Error bounds on the electron repulsion of H₂SiNH₂⁺

H₂SiNH₂⁺ has the twofold axis z pointing from Si to N, and its two ends twisted by τ from the planar (yz) form. It has Si–H = 1.47 Å, Si–N = 1.65 Å, N–H′ = 1.02 Å, ∠HSiN = 117°, ∠H′NSi = 124° and τ = 0°. Ĥ is the Coulomb Hamiltonian of 8 electrons (16 more are frozen) in 9 orbitals: 2b₂² 7a₁² 3b₂² 2b₁² of Hartree–Fock (RHF) in cc-pVDZ, and the lowest 5 of the 6 virtual combinations closest to the STO-3G space. Its rounded integrals define a finite-basis problem, not the continuum one. Energies are in mEh, with totals counted from E(RHF) = −345.460 Eh. The Fock levels are 2b₂ −908 (58% on N), 7a₁ −814 (35% on N), 3b₂ −747 (59% on H), 2b₁ −677 (84% on N), 3b₁ −74 (85% on Si), 8a₁ 89 (47% on H), 9a₁ 240 (51% on Si), 4b₂ 266 (41% on Si) and 10a₁ 405 (42% on H′). Percentages are uncertified weights of orbitals on sets of like atoms and, below, of vectors in excitations i → a of the RHF determinant (only the largest are listed).

ψ is the lowest of 1408 ¹A₁ states (in C₂v), and A is the electron repulsion, Σ1/r_ij over pairs of the 8 active electrons (in Eh). Operators are projected on these states. Enclose ⟨A⟩ in ψ from the means E, a and standard deviations σ, Δ of Ĥ, A in trial states φ: configuration interaction truncated by excitation rank. A sharp floor under the second level may be used. Bounds are rounded outwards. Widths are taken from the printed bounds; other table entries, intermediate steps and diagnostics use unrounded values.

As an exception, ratios quoted in the text come from the printed numbers. Bounds on sin θ and the margin after ± are rounded up, and the worst-case cos θ down.

On the ¹A₁ states, verified factorizations give A₋ = 7.76 ≤ A ≤ A₊ = 14.24. The determinant's Δ² = 0.844² is 30% 7a₁ → 10a₁, 22% 2b₁ → 3b₁ and 17% 2b₂ → 4b₂, and its σ² = 226² is 12% 7a₁ 2b₁ → 3b₁ 10a₁, 10% 2b₁² → 3b₁² and 10% 3b₂² → 8a₁². The second ¹A₁ level (86% 2b₁ → 3b₁), rounded down, is β = 285. A verified Cholesky factorization of Ĥ − β plus a rank-one term proves that only ψ lies below it (this step needs the whole matrix, and is not timed below).

Write ψ = φ cos θ + χ sin θ, with χ ⊥ φ. Any admixture of levels above β adds to the spread of φ's energy, so (Temple, Eckart) tan θ ≤ σ/(β − E), which for CISD is 58.09/(285 + 38.4): at worst, sin θ = 0.1768 and cos θ = 0.9842. If B ⪰ 0 has mean b in φ, Cauchy–Schwarz gives ⟨B⟩ ≥ ⟨ψ|B|φ⟩²/b ≥ (b cos θ − Δ sin θ)²/b for a positive bracket (Weinhold). Here a = 9.591 and Δ = 0.7734. For B = A − 7.76 the bracket is 1.831×0.9842 − 0.7734×0.1768 = 1.665, so ⟨A⟩ ≥ 7.76 + 1.665²/1.831 ≈ 9.27. For B = 14.24 − A the bracket is 4.649×0.9842 − 0.7734×0.1768 = 4.439, so ⟨A⟩ ≤ 14.24 − 4.439²/4.649 ≈ 10.01. Without Δ, the bound a ± (A₊ − A₋) sin θ = 9.591 ± 1.15 is 3.1 times as wide.

The same steps for each trial state, with the milliseconds taken to find it, give:
φ | dimension | ms | E | σ | a | Δ | sin θ ≤ | lower | upper
RHF | 1 | <0.1 | 0.0 | 226 | 9.703 | 0.844 | 0.623 | 8.27 | 12.23
CISD | 72 | 0.5 | −38.4 | 58.1 | 9.591 | 0.773 | 0.177 | 9.27 | 10.01
CISDT | 286 | 4 | −39.3 | 43.6 | 9.590 | 0.771 | 0.134 | 9.35 | 9.88
CISDTQ | 737 | 32 | −40.0 | 8.39 | 9.585 | 0.769 | 0.0259 | 9.544 | 9.629
CISDTQ5 | 1141 | 110 | −40.1 | 3.81 | 9.585 | 0.769 | 0.0118 | 9.567 | 9.605
CISDTQ56 | 1356 | 190 | −40.1 | 0.527 | 9.5854 | 0.769 | 0.00163 | 9.5829 | 9.5880

The RHF value, 9.70264, is first excluded by CISDTQ, and CISDTQ56 proves that correlation in this space lowers ⟨A⟩ by 0.1146 to 0.1198 Eh. The width at CISDTQ56 is 4.3% of 0.118, the distance from RHF's 9.703 to the uncertified true 9.585.

Diagonalization (uncertified) gives E₀ = −40.06 and ⟨A⟩ = 9.58543, and locates the slack. For some of the trial states, the table compares the bound on sin θ that an exact E₀ would allow with the true value, and then shows what the error χ is made of and how much it changes ⟨A⟩:
φ | E − E₀ | Eckart's √((E − E₀)/(β − E₀)) | true sin θ | χ | unsigned cosine of χ and (A − a)φ | linear term, sin 2θ ⟨χ, Aφ⟩ | ⟨A⟩ − a
CISD | 1.6 | 0.071 | 0.031 | 56% triples | 0.10 | −0.0050 | −0.0051
CISDT | 0.77 | 0.049 | 0.019 | 91% quadruples | 0.17 | −0.0048 | −0.0048
CISDTQ | 0.021 | 0.0082 | 0.0026 | 82% 5-fold excitations | 0.016 | −6.4×10⁻⁵ | −6.6×10⁻⁵
CISDTQ5 | 0.0038 | 0.0035 | 0.0010 | 97% 6-fold excitations | 0.025 | −3.8×10⁻⁵ | −3.9×10⁻⁵
CISDTQ56 | 5.7×10⁻⁵ | 0.00043 | 0.00011 | 91% 7-fold excitations | 0.0014 | −2.3×10⁻⁷ | −2.4×10⁻⁷

At CISDT, the bound on sin θ is 7.1 times the truth: it allows for an error only 325 above E₀, while the root-mean-square excitation is 2330. For CISDT, (A − a)φ is 89% singles and χ mainly quadruples, and taking the two as parallel overstates the linear term 5.9-fold.

With CISDTQ56's sin θ ≤ 0.00163, other observables are bounded too:
observable | range | RHF | a | Δ | lower | upper
dipole moment μ_z, Σqz over all charges q, about the centre of nuclear charge (in D) | [−35.2, 42.7] | −0.534 | −0.124 | 5.80 | −0.143 | −0.104
number of promoted electrons, the total occupation of the orbitals that RHF leaves empty | [0, 8] | 0 | 0.0721 | 0.373 | 0.0709 | 0.0734

Varying Si–N, with new orbitals, CISDTQ56 gives:
Si–N | β − E | σ | sin θ ≤ | range | a | Δ | lower | upper
1.40 Å | 436 | 0.373 | 0.000857 | [7.97, 14.18] | 9.5923 | 0.729 | 9.5910 | 9.5936
1.65 Å | 325 | 0.527 | 0.00163 | [7.76, 14.24] | 9.5854 | 0.769 | 9.5829 | 9.5880
1.90 Å | 236 | 0.695 | 0.00295 | [7.57, 14.54] | 9.6889 | 0.819 | 9.6840 | 9.6938
2.20 Å | 156 | 0.906 | 0.00580 | [7.35, 14.67] | 9.534 | 0.804 | 9.524 | 9.544
2.60 Å | 80 | 1.04 | 0.0131 | [7.09, 14.65] | 9.163 | 0.716 | 9.143 | 9.183

So ⟨A⟩ is higher at 1.90 Å than at any other value shown.